The one-dimensional soft-Coulomb model of C⁴⁺

Two electrons on a continuous line repel by w(r) = 1/√(r² + 0.5625), in atomic units. A nucleus of charge 6 attracts each with v(x) = −6/√(x² + 0.5625). E is the lowest singlet, and E′ the lowest triplet.

Bounds, including those on v and orbital energies, are rounded outwards (lower ones down, upper ones up). Gaps come from the printed numbers.

Cutting the line at ±5 with Neumann conditions can only lower E, and v ≥ −1.187 outside. With one or two electrons out there, their repulsion dropped and the rest bounded as below, the energy is at least −6.492 − 1.187 = −7.679 or −2 × 1.187 = −2.374. So a lower bound for |x| < 5 holds on the whole line, up to −7.679.

At the nucleus, v(0) = −8. Inside the cuts, orbitals 1 to 3 have energies of at least −6.492, −4.151, −2.818. Dropping w gives E ≥ −2 × 6.492 = −12.984.

A preliminary trial state gives E ≤ −11.89. Bazley's inequality w ≥ P[P(w + c)⁻¹P]⁻¹P − c holds for any projection P and shift c > 0. If P keeps the orbital products with energy under the cutoff −11.89 + c, all others stay at or above −11.89, and a finite matrix gives the bound. For the orbitals (1,1) alone, ⟨w⟩ ≈ 1.099 would become 1/0.4822 − 1 ≈ 1.074 at c = 1. The cutoff −10.89 keeps one singlet and gives −11.909. The best trial state's main configurations in the first eight orbitals have these uncertified weights.
orbitals | energy | in that matrix's lowest state | in the best trial state
(1,1) | −2 × 6.492 = −12.984 | 1.0000 | 0.9975
(1,3) | −6.492 − 2.818 = −9.310 | left out | 0.0014
(2,2) | −2 × 4.151 = −8.302 | left out | 0.0008
all others | – | under 0.0005 | 0.0003

Rayleigh–Ritz with walls at ±5 gives upper bounds, and gaps are relative to w's effect, 1.09.
c | cutoff | Neumann states | lower | upper | gap | time
1 | −10.89 | 1 | −11.909 | −11.884 | 2.3% | 70 ms
3 | −8.89 | 3 | −11.8968 | −11.8889 | 0.72% | 60 ms
7 | −4.89 | 17 | −11.89463 | −11.89395 | 0.062% | 50 ms
15 | 3.11 | 86 | −11.894438 | −11.894388 | 0.0046% | 70 ms
30 | 18.11 | 213 | −11.8944276 | −11.8944246 | 0.00028% | 0.27 s
So −11.8944276 ≤ E ≤ −11.8944246. Removing one electron leaves C⁵⁺ in [−6.49138, −6.49137], costing 5.4030446 to 5.4030576.

The same method encloses the other state.
state | bound without w (inside the cuts) | main orbitals and weight | lower | upper | minus E
lowest triplet | −10.643 | (1,2), over 99% | −9.8727544 | −9.8727496 | [2.0216702, 2.0216780]

Heavier nuclei give:
nuclear charge | E | E′ − E
7 | [−14.25615, −14.25613] | [2.30614, 2.30618]
8 | [−16.63960, −16.63959] | [2.57297, 2.57299]
10 | [−21.45644, −21.45643] | [3.06459, 3.06462]